Weighted clusters for the spin-1/2 Heisenberg model on a bond-depleted face-centred cubic lattice, J = (1, 0.3, 1)

Spins 1/2 sit on an infinite face-centred cubic lattice with 1/3 of its bonds removed. Its 3D cell has two sites (A1, A2), and A2(1,−1,0) is A2 shifted by (1,−1,0) cells. Each cell's eight bonds form three symmetry classes:
class 1, J₁ = 1: A1–A2, A1–A2(1,−1,0) (making chains)
class 2, J₂ = 0.3: A1–A1(0,1,0), A1–A1(0,1,1), A2–A2(0,1,0), A2–A2(0,1,1) (making sheets)
class 3, J₃ = 1: A1–A2(0,−1,0), A1–A2(1,0,1) (making chains)
H = Σ J Sᵢ·Sⱼ counts each bond once, with ħ = 1. Bound the ground-state energy per site, e.

Bounds are rounded outwards (lower ones down, upper ones up), and a tiny safety margin can shift even round values. Unless stated otherwise, gaps and percentages come from the printed numbers.

Let c₁, c₂, c₃ be the means of ⟨S·S⟩ over each class. Then e = c₁ + 0.6 c₂ + c₃. Adding angular momenta shows 2c₁ + 2c₃ ≥ −3/2 on a four-arm star (A1, A2, A2(0,−1,0), A2(1,−1,0), A2(1,0,1)) and c₁ + c₂ + c₃ ≥ −3/4 on a triangle (A1, A2, A2(0,−1,0)). Multiplying by 0.2 and 0.6 and summing gives e ≥ −0.7500.

Any state bounds e from above. These repeat a unit along the given cell vectors, perhaps with commuting or disjoint gates on top, so that interval arithmetic can evaluate them on the infinite lattice.
optimized unit | repeated by | e ≤
eight unentangled spins | (1,−1,0) (0,2,1) (0,0,2) | −0.3535
eight spins with 32 commuting gates exp(−iθSᶻSᶻ), one a bond, in local axes | (1,−1,0) (0,2,1) (0,0,2) | −0.4854
one 14-site cluster | (1,1,0) (1,0,2) (1,−2,−1) | −0.4948
one 14-site cluster joined by three 4-site and one 2-site gate | (1,1,0) (1,0,2) (1,−2,−1) | −0.5452

For Anderson's cluster bound, spread one cell's total couplings, 2 for c₁, 1.2 for c₂ and 2 for c₃, over the matching terms in a cluster, to make an operator W. Averaged over its symmetry copies, ⟨W⟩ = 2e in the ground state, so e ≥ λ/2 for its lowest eigenvalue λ. The weights can be tuned, and other terms added with weights that cancel over equivalent places, since neither changes that average. These are five of 46 clusters tried with tuned weights, each the best trade-off of bound and simplicity in its size range, except V, picked as a weaker contrast:
I, A1 with four of its eight neighbours: A1, A2(0,−1,0), A2(1,0,1), A2, A2(1,−1,0)
II, a class-3 bond with six of its twelve neighbours: A1, A2(0,−1,0), A2, A1(0,−1,0), A1(−1,0,0), A2(1,−1,0), A2(1,0,1), A1(−1,−1,−1)
III, a class-1 bond with eight of its twelve neighbours: A1, A2, A1(0,1,0), A2(0,−1,0), A1(0,−1,−1), A2(0,1,1), A1(−1,1,0), A2(1,−1,0), A1(−1,0,−1), A2(1,0,1)
IV, a class-1 bond with ten of its twelve neighbours: A1, A2, A1(0,−1,−1), A2(0,1,1), A1(0,1,1), A2(0,−1,−1), A1(−1,0,−1), A2(1,0,1), A1(−1,1,0), A2(1,−1,0), A1(0,1,0), A2(0,−1,0)
V, a class-2 square with eight of its 20 neighbours and one further site: A1, A1(0,1,0), A1(0,0,−1), A1(0,−1,−1), A1(0,1,−1), A1(0,−1,−2), A1(0,0,−2), A2, A2(1,−1,0), A2(1,0,0), A2(0,−1,−1), A2(0,−1,0), A2(1,0,1)

The table has certified lower bounds on e, with the number of free weights in brackets. The gap is from a row's best bound to the best trial state's energy, relative to that energy's magnitude, 0.5452.
cluster | sites | bonds by class | equal weights | tuned weights | added pair terms | added four-site terms | gap | seconds
I | 5 | 2+2+2 | −0.6501 | none free | none free | none free | 19% | <0.1
II | 8 | 4+4+3 | −0.6611 | −0.6135 (3) | −0.6134 (4) | −0.6121 (10) | 12% | 0.2
III | 10 | 3+6+6 | −0.6756 | −0.6123 (5) | −0.6110 (10) | −0.6080 (58) | 12% | 2
IV | 12 | 7+8+6 | −0.7797 | −0.6110 (8) | −0.6088 (14) | not run | 12% | 1
V | 13 | 4+12+6 | −0.8333 | −0.6213 (8) | −0.6208 (21) | not run | 14% | 5
On III, tuned weights close 49% of the gap from −0.6756, added pair terms 1.0% and added four-site terms 2.3%. The 10 sites of III beat the 13 of V by 0.0128.

Number the sites of IV from 1 to 12. Each row's terms share its weight evenly.
for | terms | equal weight | mean in a ground state of that W | tuned weight
c₁ | 1–2 | 2/7 | −0.025 | 0.997
c₁ | 1–10, 2–9 | 4/7 | −0.077 | 0.962
c₁ | 3–6, 4–5 | 4/7 | −0.293 | 0.006
c₁ | 5–8, 6–7 | 4/7 | −0.614 | 0.035
c₂ | 1–3, 2–4 | 0.3 | 0.044 | 0.053
c₂ | 1–5, 2–6 | 0.3 | 0.104 | 0.055
c₂ | 1–11, 2–12 | 0.3 | 0.019 | 0.616
c₂ | 7–9, 8–10 | 0.3 | −0.117 | 0.476
c₃ | 1–8, 2–7 | 2/3 | −0.174 | 0.983
c₃ | 1–12, 2–11 | 2/3 | −0.697 | 0.98
c₃ | 3–10, 4–9 | 2/3 | −0.638 | 0.037
Equal weights let c₁ be −0.614 on 5–8 but −0.025 on the equivalent 1–2. Tuning gives these two terms the weights 0.018 and 1.0, and both means become −0.325 in a mixture of the tuned W's lowest states. For total Sᶻ = 0, 1, 2, 3, 4, W's lowest levels are −1.2220, −1.2219, −1.2187, −1.2144, −1.1862, and no other sector goes below the least of them. With these rounded weights, interval Cholesky factorization proves W ≥ −1.2220, so e ≥ −0.6110.

That optimum still tells apart operators that the lattice makes equivalent. Added terms equalize the sets (a) and (b) in turn, each the best of up to four tried, using three of the six further free weights.
set | added terms | mean just before its turn | weight
(a) | S·S on 1–4, 2–3 | −0.038 | 0.057
(a) | S·S on 9–12, 10–11 | −0.118 | −0.057
(b) | S·S on 1–7, 2–8 | 0.176 | 0.006
(b) | S·S on 5–9, 6–10 | 0.065 | −0.053
(b) | S·S on 9–11, 10–12 | 0.181 | 0.047
The eleven earlier weights are now 0.976, 0.958, 0.002, 0.064, 0.102, 0.105, 0.555, 0.438, 0.982, 0.976, 0.042. With this rounding, W ≥ −1.2179, so e ≥ −0.6090, a gain of 0.002. With unrounded weights, the two steps bring 54% and 46% of the gain. The table's −0.6088 comes from a separate certificate, with all 14 free weights tuned to seven decimals.

The best lower bound is the table's entry for III with added four-site terms, whose certificate isn't printed. So −0.6080 ≤ e ≤ −0.5452, which is 0.1917 to 0.2545 below the unentangled state's −0.3535. Diagonalizing 20 sites with periods (1,1,0) (1,0,2) (1,−3,−2) gives an uncertified −0.5803.
uncertified mean | optimum of cluster III | best trial state | difference × coefficient in e
c₁ | −0.3261 | −0.3205 | 0.0056
c₂ | 0.0740 | 0.1586 | 0.0508
c₃ | −0.3263 | −0.3199 | 0.0064
The last column adds up to 0.0628, which is cluster III's gap.

Retuning cluster IV, without added terms, at other values of J₂ gives these bounds, beside its uncertified means:
J₂ | e ≥ | c₁ | c₂ | c₃
−0.3 | −0.8642 | −0.35 | 0.23 | −0.37
−0.1 | −0.7716 | −0.35 | 0.23 | −0.37
0.1 | −0.6829 | −0.36 | 0.21 | −0.37
0.5 | −0.6144 | −0.22 | −0.13 | −0.26
0.7 | −0.7030 | −0.10 | −0.30 | −0.19
1.1 | −0.9848 | −0.03 | −0.38 | −0.12
Used as a trial state at another J₂, the original ground state has energy e + (2c₂)(J₂ − 0.3), which can't be below that row's bound. Since e ≤ −0.5452, J₂ = 0.5 gives c₂ ≥ (−0.6144 + 0.5452)/0.4 ≥ −0.173.